Magnetization steps of spins 3/2 on a polyhedron of 4 triangles, 6 quadrilaterals and 1 hexagon

All 12 sites have spin s = 3/2. H = Σ J Sᵢ·Sⱼ over 21 bonds:
J = 1 on the path 1–2–…–12, 1–6, 1–12, 2–11, 3–10, 4–9, 5–8, 7–9, 7–11, 7–12, 9–11
Bound the lowest energy E(S) of each total spin. With M the total Sᶻ, which M are provably the ground state's in H − hM?

Bounds on E(S) are rounded outwards (lower ones down, upper ones up), and the largest ε is rounded up. Gaps, steps and percentages come from the printed numbers.

The polarized state has E(18) = 21×2.25 = 47.25. A magnon Σ uᵢS⁻ᵢ lowers this by ε if εuᵢ = Σⱼ J sⱼ(uᵢ − uⱼ). Here Σⱼ J sⱼ is 4.5 on {1…6,8,10,12} and 7.5 on {7,9,11}, which leads to ε(ε − 3)(ε − 9/2)²(ε − 6)³(ε − 9)(ε² − 12ε + 81/4)² = 0. The largest ε is the top root of ε² − 12ε + 81/4, just under 9.9687 (2-fold). With each spin split into 2s spins 1/2, magnons are bosons whose hard cores and SᶻSᶻ repulsion (J > 0) only raise the energy, so E(18 − k) ≥ 47.25 − 9.9687k, and ε is the saturation field.

For S = 15, split H − 9.95M into solvable pieces, whose minima add up to a lower bound. S(A) sums the spins on the sites A, and a ⊗ b → c gives the sizes of two spins and of their sum. M′ is a piece's own M:
  0.7 S₁·S₂ − 2.1M′ is least at 3/2 ⊗ 3/2 → 2: 0.7×(−0.75) − 2.1×2 = −4.725; likewise S₁·S₆, S₂·S₃, S₃·S₄, S₄·S₅ and S₅·S₆
  S₁·S₁₂ − 3.05M′ is least at 3/2 ⊗ 3/2 → 3: 2.25 − 3.05×3 = −6.9; likewise S₃·S₁₀ and S₅·S₈
  0.3 S₂·S(1,3) − 1.35M′ is least at 3/2 ⊗ 3 → 7/2: 0.3×0 − 1.35×(7/2) = −4.725; likewise S₄·S(3,5) and S₆·S(1,5)
  0.5 S₇·S(6,8) − 2.2M′ is least at 3/2 ⊗ 3 → 7/2: 0.5×0 − 2.2×(7/2) = −7.7; likewise S₇·S(6,12), S₉·S(4,8), S₉·S(4,10), S₁₁·S(2,10) and S₁₁·S(2,12)
  0.1 S₇·S(8,12) − 0.45M′ is least at 3/2 ⊗ 3 → 7/2: 0.1×0 − 0.45×(7/2) = −1.575; likewise S₉·S(8,10) and S₁₁·S(10,12)
  0.2 S(7,8,9)² − 1.5M′ is least at spin 7/2: 0.2×15.75 − 1.5×(7/2) = −2.1; likewise S(7,11,12)² and S(9,10,11)²
  0.3 S(7,9,11)² − 2.1M′ is least at spin 5/2: 0.3×8.75 − 2.1×(5/2) = −2.625
Bonds in several pieces get their full J: 0.7 + 0.3 = 1 on 1–2; 2×0.5 = 1 on 2–11; 0.5 + 0.4 + 0.1 = 1 on 7–8; 0.6 + 0.4 = 1 on 7–9 (and bonds equivalent by symmetry). The pieces' fields total 3.05 + 2×2.1 + 2×1.35 = 9.95 on 1, 3, 5; 2×2.2 + 2×2.1 + 1.35 = 9.95 on 2, 4, 6; 2×2.2 + 2.1 + 2×1.5 + 0.45 = 9.95 on 7, 9, 11; 3.05 + 2×2.2 + 1.5 + 2×0.45 = 9.85 on 8, 10, 12. The field missing on single spins costs at most 3×0.1×(3/2) = 0.45. Subtract the squares' s(s+1) terms, 10.125. The sum is −6×4.725 − 3×6.9 − 3×4.725 − 6×7.7 − 3×1.575 − 3×2.1 − 2.625 − 0.45 − 10.125 = −133.65, so at M = S, E(S) ≥ −133.65 + 9.95S.

A moment bound minimizes ⟨H⟩ requiring only ⟨O†O⟩ ≥ 0 for spin polynomials O of a given degree, and that S² acts as S(S+1) in the moments used. From degree 2 it also uses two facts about a sector's lowest state: ⟨[H, Sᵢ·Sⱼ×Sₖ]⟩ = 0, and ⟨[O, [H, O]]⟩ ≥ 0 for O = Σ c Sᵢ·Sⱼ. At S = 15 the sizes are 16 (<0.1 s) and 426 (0.6 s) moments. Certified bounds on E(S), with the pieces retuned for each S:
S | multiplets | magnons ≥ | pieces ≥ | degree 1 ≥ | degree 2 ≥ | trial ≤
17 | 11 | 37.281 | 36.187 | 18.193 | 37.095 | 37.282
16 | 66 | 27.312 | 25.726 | 9.674 | 27.784 | 28.193
15 | 286 | 17.343 | 15.713 | 1.662 | 19.208 | 19.781
14 | 989 | 7.375 | 6.250 | −5.844 | 11.268 | 12.250
13 | 2871 | −2.594 | −2.500 | −12.844 | 3.905 | 5.186
12 | 7216 | −12.563 | −11.250 | −19.340 | −2.913 | −1.474
11 | 16,016 | −22.531 | −18.125 | −25.333 | −9.200 | −7.707
10 | 31,812 | −32.500 | −24.750 | −30.823 | −14.961 | −13.448
9 | 57,068 | −42.469 | −30.750 | −35.812 | −20.199 | −18.676
8 | 93,016 | −52.437 | −36.358 | −40.299 | −24.914 | −23.366
7 | 138,216 | −62.406 | −40.865 | −44.286 | −29.108 | −27.653
6 | 187,396 | −72.375 | −44.827 | −47.773 | −32.778 | −31.432
5 | 231,308 | −82.344 | −47.750 | −50.761 | −35.921 | −34.692
4 | 258,192 | −92.312 | −49.417 | −53.250 | −38.536 | −37.420
3 | 256,816 | −102.281 | −50.250 | −55.241 | −40.618 | −39.612
2 | 220,286 | −112.250 | −50.750 | −56.734 | −42.164 | −41.248
1 | 149,226 | −122.218 | −51.250 | −57.659 | −43.143 | −42.325
0 | 52,844 | −132.187 | −51.750 | −56.544 | −43.127 | −42.624

Relative to the spectrum's width, about 47.25 + 42.624 = 89.874, the worst gaps to the trial energies are 99.7% for magnons (at S = 0), 15% for pieces (at S = 6), 21% for degree 1 (at S = 17) and 1.7% for degree 2 (at S = 8).

M = S is lowest wherever its trial energy − hS is below the lower bound − hS′ of every other spin S′. That proves these steps below saturation:
  M = 16 between h = 28.193 − 19.208 = 8.985 and 37.281 − 28.193 = 9.088
  M = 17 between h = 37.282 − 27.784 = 9.498 and 47.25 − 37.282 = 9.968
The widest of these, at 17/18 of the full M, spans 4.7% of the saturation field. The table leaves M = 0, 1, 2, 3, 4, 5, 6, 7, 8, 9, 10, 11, 12, 13, 14 and 15 undecided.